Three proposed lower bounds for 6 electrons (3 up, 3 down) in a 3D trap

In the 3D continuum and in oscillator units, 6 electrons (3 up, 3 down) have H = Σ (pᵢ² + rᵢ²)/2 + Σ 6/rᵢⱼ, with 15 pairs. E is the lowest energy.
Test these claims.
(a) The oscillator shells give at least 13, and by convexity the classical potential energy is at least 135/36^(1/3), so E ≥ 13 + 135/36^(1/3).
(b) Use 1/r ≥ 3/(2·3.5) − r²/(2·3.5³). Each electron's 5 partners reduce its spring constant by 30/3.5³, and the terms rᵢ·rⱼ average to zero, so E ≥ 13·√(1 − 30/3.5³) + 135/3.5.
(c) Use 1/r ≥ 3/(2·3.5) − r²/(2·3.5³). An antisymmetric state of 6 fermions needs 7 quanta, so E ≥ 3/2 + (29/2)·√(1 − 36/3.5³) + 135/3.5.

Final and intermediate bounds are rounded outwards (lower ones down, upper ones up) unless marked otherwise, with their coefficients rounded in the safe direction. The gap comes from the printed bounds.

1. A determinant. Fill the unit oscillator's orbitals, labelled by Cartesian quanta: (0,0,0) (1,0,0) (0,0,1) for spin up; (0,0,0) (1,0,0) (0,1,0) for spin down. The pair distribution follows from the form factors ⟨a|e^(ik·r)|b⟩, quoted without e^(−x/2), where x = k²/2. Each mode contributes the Laguerre polynomial Lₙ(y) on the diagonal, and the squared modulus (m!/n!)y^(n−m)[Lₘ^(n−m)(y)]² between m < n quanta, with y half the square of that component of k. The squared form factors between different orbitals average to x/3 for (0,0,0)(1,0,0), (0,0,0)(0,0,1), (0,0,0)(0,1,0); x²/15 for (1,0,0)(0,0,1), (1,0,0)(0,1,0).
Averaged over directions, the square of the diagonal form factors' sum is 36 − 16x + 28x²/15.
Exchange removes the sum of all squared moduli, 3 + 8x²/15 (spin up) and 3 + 8x²/15 (spin down).
Halving the rest, Σ⟨e^(ik·rᵢⱼ)⟩ = (15 − 8x + 0.4x²)e^(−x). By Fourier transformation, xʲe^(−x) adds to ⟨rˢ⟩ the Gaussian's value times (−s/2)(1 − s/2)…(j − 1 − s/2).
In Σ⟨1/rᵢⱼ⟩ the powers of x count as 1, 1/2, 3/4 times √(2/π), which gives (15 − 4 + 0.3)·√(2/π) ≤ 9.0161.
No particle can lose a quantum, so the centre of mass is in its ground state, and the relative motion has the oscillator energy 4 + 15/2 = 23/2, half of it kinetic.

2. The upper bound. Stretching only the relative coordinates by t gives ⟨H⟩ ≤ 3/2 + 23/(4t²) + 23t²/4 + 54.097/t. At t = 1.74, E ≤ 51.90.

3. A bound that holds. 1/r is convex in r², so 1/r ≥ 3/(2d) − r²/(2d³) for any d > 0, which leaves a solvable oscillator. The sum of rᵢⱼ² is the particle number times the sum of squared distances from the centre of mass, so only the relative modes soften, to a frequency Ω. Here Ω² = 1 − 36/d³ and the constant is 135/d. Filling shells, the relative modes give at least (23/2)Ω. At and near the optimized d:
d = 3.5: Ω = √(1 − 36/3.5³) ≥ 0.4004 and E ≥ 3/2 + (23/2)·0.4004 + 135/3.5 ≥ 44.67
d = 4.3: Ω = √(1 − 36/4.3³) ≥ 0.7397 and E ≥ 3/2 + (23/2)·0.7397 + 135/4.3 ≥ 41.40

4. The claims.
(a) comes to 53.88 (rounded down), and is false: the trial state lies at least 1.98 below it. Both numbers use the whole trap.
(b) comes to about 45.70, which the bounds here don't decide. The argument fails. Σ rᵢ·rⱼ over pairs can be as low as −Σ rᵢ²/2, which replaces 5 by 6 for the relative modes.
(c) comes to about 45.88, which the bounds here don't decide. The argument fails. The spatial function is antisymmetric only within the 3 up and the 3 down, which needs four quanta.

Result: 44.67 ≤ E ≤ 51.90. The gap is 18.6% of the trial energy's rise above the free level, 51.90 − 13 = 38.9.